Weighted clusters for the spin-1/2 Heisenberg model in a field on the bilayer Cairo pentagonal lattice, J = (1, 1, 1, 1), h = 2

Spins 1/2 sit on the infinite bilayer Cairo pentagonal lattice. Its 2D cell has twelve sites (A1 to A4, B1 to B8), and B7(0,−1) is B7 shifted by (0,−1) cells. Each cell's 26 bonds form four symmetry classes:
class 1, J₁ = 1: A1–B1, A1–B2, A1–B3, A1–B7(0,−1), A2–B4, A2–B5(0,1), A2–B6, A2–B8(1,0), A3–B1(1,0), A3–B2, A3–B3(1,1), A3–B7, A4–B4, A4–B5(−1,0), A4–B6(0,−1), A4–B8 (in a layer, making separate nets)
class 2, J₂ = 1: B1–B7, B2–B3(1,0), B4–B5, B6–B8 (in a layer, making dimers)
class 3, J₃ = 1: A1–A4, A2–A3 (rungs, making dimers)
class 4, J₄ = 1: B1–B8, B2–B4, B3–B5(−1,0), B6–B7 (rungs, making dimers)
H = Σ J Sᵢ·Sⱼ − h Σ Sᶻᵢ counts each bond once, with h = 2 and ħ = 1. Bound the ground-state energy per site, e.

Bounds are rounded outwards (lower ones down, upper ones up), and the levels in the term-by-term sum down. Unless stated otherwise, gaps and percentages come from the printed numbers.

Let c₁, c₂, c₃, c₄ be the means of ⟨S·S⟩ over each class and m(A), m(B) those of ⟨Sᶻ⟩ over each letter's sites. Then e = (4/3)c₁ + (1/3)c₂ + (1/6)c₃ + (1/3)c₄ − (2/3)m(A) − (4/3)m(B). Let each bond take the field 0.4 |J| from an A site and 0.5 |J| from a B site. One bond splits by its total Sᶻ, with levels −0.25 ± √0.2525, −0.2, 0.7 in class 1; −0.75, 0.25, −0.25, 0.75 in classes 2 and 4; −0.75, 0.25, −0.15, 0.65 in class 3. Term by term, e ≥ −(4/3) × 0.7525 − (5/6) × 0.75 > −1.6284.

Any state bounds e from above. These repeat a unit along the given cell vectors, perhaps with commuting or disjoint gates on top, so that interval arithmetic can evaluate them on the infinite lattice.
optimized unit | repeated by | e ≤
24 unentangled spins | (1,1) (1,−1) | −0.7016
24 spins with 52 commuting gates exp(−iθSᶻSᶻ), one a bond, in local axes | (1,1) (1,−1) | −0.7762
one 16-site and one 8-site cluster | (1,1) (1,−1) | −0.7684
one 16-site and one 8-site cluster joined by three 4-site and four 3-site gates | (1,1) (1,−1) | −0.7921

For Anderson's cluster bound, spread one cell's total couplings, 16 for c₁, 4 for c₂, 2 for c₃, 4 for c₄, −8 for m(A) and −16 for m(B), over the matching terms in a cluster, to make an operator W. Averaged over its symmetry copies, ⟨W⟩ = 12e in the ground state, so e ≥ λ/12 for its lowest eigenvalue λ. The weights can be tuned, and other terms added with weights that cancel over equivalent places, since neither changes that average. These are five of 38 clusters tried with tuned weights, each the best trade-off of bound and simplicity in its size range, except IV, picked as a weaker contrast:
I, a class-1 bond with five of its seven neighbours: A1, B1, A4, B8, B7, B2, A3(−1,0)
II, B1 with its four neighbours and four further sites: B1, B7, B8, A1, A3(−1,0), A4, A2(−1,0), B3, B2(−1,0)
III, a pentagon with seven of its twelve neighbours: A1, B1, B7, A3, B2, B4, A2, A4, B6, B8, A1(0,1), A3(−1,0)
IV, a square with its eight neighbours: B1, B7, B6, B8, A1, A2, A3, A4, A1(0,1), A2(−1,0), A3(−1,0), A4(0,1)
V, a class-4 bond with four of its six neighbours and eight further sites: B1, B8, A1, A4, A2(−1,0), A3(−1,0), B3, B2(−1,0), B4(−1,0), B5(−1,0), A1(−1,0), A4(−1,0), A2(−1,−1), A3(−1,−1)

The table has certified lower bounds on e, with the number of free weights in brackets. The gap is from a row's best bound to the best trial state's energy, relative to that energy's magnitude, 0.7921.
cluster | sites | bonds by class | equal weights | tuned weights | added pair terms | added three-site terms | gap | seconds
I | 7 | 4+1+1+1 | −1.1611 | −0.9830 (8) | −0.9216 (24) | −0.9077 (56) | 15% | 0.9
II | 9 | 6+2+2+1 | −1.0887 | −0.9221 (7) | −0.8843 (23) | −0.8779 (61) | 11% | 2
III | 12 | 10+2+2+3 | −0.9451 | −0.8879 (11) | −0.8672 (51) | not run | 9.5% | 4
IV | 12 | 8+2+4+2 | −0.9606 | none free | −0.8742 (4) | −0.8714 (8) | 10% | 3
V | 14 | 12+2+4+3 | −0.9141 | −0.8797 (6) | −0.8578 (30) | not run | 8.3% | 14
On V, tuned weights close 28% of the gap from −0.9141 and added pair terms 18%.

Number the sites of V from 1 to 14. Each row's terms share its weight evenly.
for | terms | equal weight | mean in a ground state of that W | tuned weight
c₁ | 1–3, 1–6, 2–4, 2–5 | 16/3 | −0.187 | 6.5
c₁ | 3–7, 4–10, 5–9, 6–8 | 16/3 | −0.337 | 7.1
c₁ | 7–14, 8–11, 9–12, 10–13 | 16/3 | −0.305 | 2.4
c₂ | 7–8, 9–10 | 4 | −0.248 | 4
c₃ | 3–4, 5–6 | 1 | −0.403 | 1.9
c₃ | 11–12, 13–14 | 1 | −0.296 | 0.1
c₄ | 1–2 | 4/3 | 0.082 | 1.3
c₄ | 7–10, 8–9 | 8/3 | −0.211 | 2.7
m(A) | 3, 4, 5, 6 | −4 | −0.021 | −7.1
m(A) | 11, 12, 13, 14 | −4 | 0.160 | −0.9
m(B) | 1, 2 | −16/3 | 0.398 | −4.4
m(B) | 7, 8, 9, 10 | −32/3 | 0.162 | −11.6
Equal weights let m(B) be 0.162 on site 7 but 0.398 on the equivalent site 1. Tuning gives these two terms the weights −2.9 and −2.2, and both means become 0.210 in a mixture of the tuned W's lowest states. For total Sᶻ = 0, 1, 2, 3, 4, W's lowest levels are −10.3806, −10.5389, −10.5559, −10.5119, −10.2416, and no other sector goes below the least of them. With these rounded weights, interval Cholesky factorization proves W ≥ −10.5559, so e ≥ −0.8797.

That optimum still tells apart operators that the lattice makes equivalent. Added terms equalize the sets (a), (b) and (c) in turn, each the best of up to four tried, using six of the 24 further free weights.
set | added terms | mean just before its turn | weight
(a) | SˣSˣ + SʸSʸ on 3–6, 4–5 | 0.067 | −1.7
(a) | SˣSˣ + SʸSʸ on 3–14, 4–13, 5–12, 6–11 | 0.158 | 2.7
(a) | SˣSˣ + SʸSʸ on 11–14, 12–13 | −0.165 | −1
(b) | SˣSˣ + SʸSʸ on 1–3, 1–6, 2–4, 2–5 | −0.249 | −3.2
(b) | SˣSˣ + SʸSʸ on 3–7, 4–10, 5–9, 6–8 | −0.235 | 2.9
(b) | SˣSˣ + SʸSʸ on 7–14, 8–11, 9–12, 10–13 | −0.236 | 0.3
(c) | Sᶻ₃Sᶻ₆, Sᶻ₄Sᶻ₅ | −0.007 | 0.1
(c) | Sᶻ₃Sᶻ₁₄, Sᶻ₅Sᶻ₁₂, Sᶻ₆Sᶻ₁₁, Sᶻ₄Sᶻ₁₃ | 0.004 | 0.4
(c) | Sᶻ₁₁Sᶻ₁₄, Sᶻ₁₂Sᶻ₁₃ | −0.046 | −0.5
The twelve earlier weights are now 5.7, 5.5, 4.8, 4, 1.7, 0.3, 0.7, 3.3, −5.8, −2.2, −2.7, −13.3. With this rounding, W ≥ −10.3351, so e ≥ −0.8613, a gain of 0.0184. With unrounded weights, the three steps bring 81%, 14% and 5% of the gain. The table's −0.8578 comes from a separate certificate, with all 30 free weights tuned to seven decimals.

The best lower bound is the table's entry for V with added pair terms, whose certificate isn't printed. So −0.8578 ≤ e ≤ −0.7921, which is 0.0905 to 0.1562 below the unentangled state's −0.7016. Diagonalizing 12 sites with periods (1,0) (0,1) gives an uncertified −0.7884, which the upper bound rules out for the infinite lattice.
uncertified mean | optimum of cluster V | best trial state | difference × coefficient in e
c₁ | −0.2959 | −0.1589 | 0.1827
c₂ | −0.0409 | −0.1867 | −0.0486
c₃ | −0.3200 | −0.3283 | −0.0014
c₄ | −0.1527 | −0.1878 | −0.0117
m(A) | 0.0616 | 0.1271 | −0.0437
m(B) | 0.2282 | 0.2371 | −0.0119
The last column adds up to 0.0654, which differs from cluster V's gap of 0.0657 owing to rounding.

Retuning cluster III, without added terms, at other values of h gives these bounds, beside some of its uncertified means:
h | e ≥ | m(A) | m(B)
0.5 | −0.7557 | 0.003 | 0.03
1 | −0.7765 | 0.02 | 0.09
1.5 | −0.8210 | 0.03 | 0.14
2.5 | −0.9876 | 0.11 | 0.29
3 | −1.1190 | 0.14 | 0.36
4 | −1.4669 | 0.37 | 0.44
Used as a trial state at another h, the original ground state has energy e + (−(1/3)m(A) − (2/3)m(B))(h − 2), which can't be below that row's bound. Since e ≤ −0.7921, h = 3 gives (1/3)m(A) + (2/3)m(B) ≤ (−1.1190 + 0.7921)/(−1) ≤ 0.327 and h = 0.5 gives (1/3)m(A) + (2/3)m(B) ≥ (−0.7557 + 0.7921)/1.5 ≥ 0.024.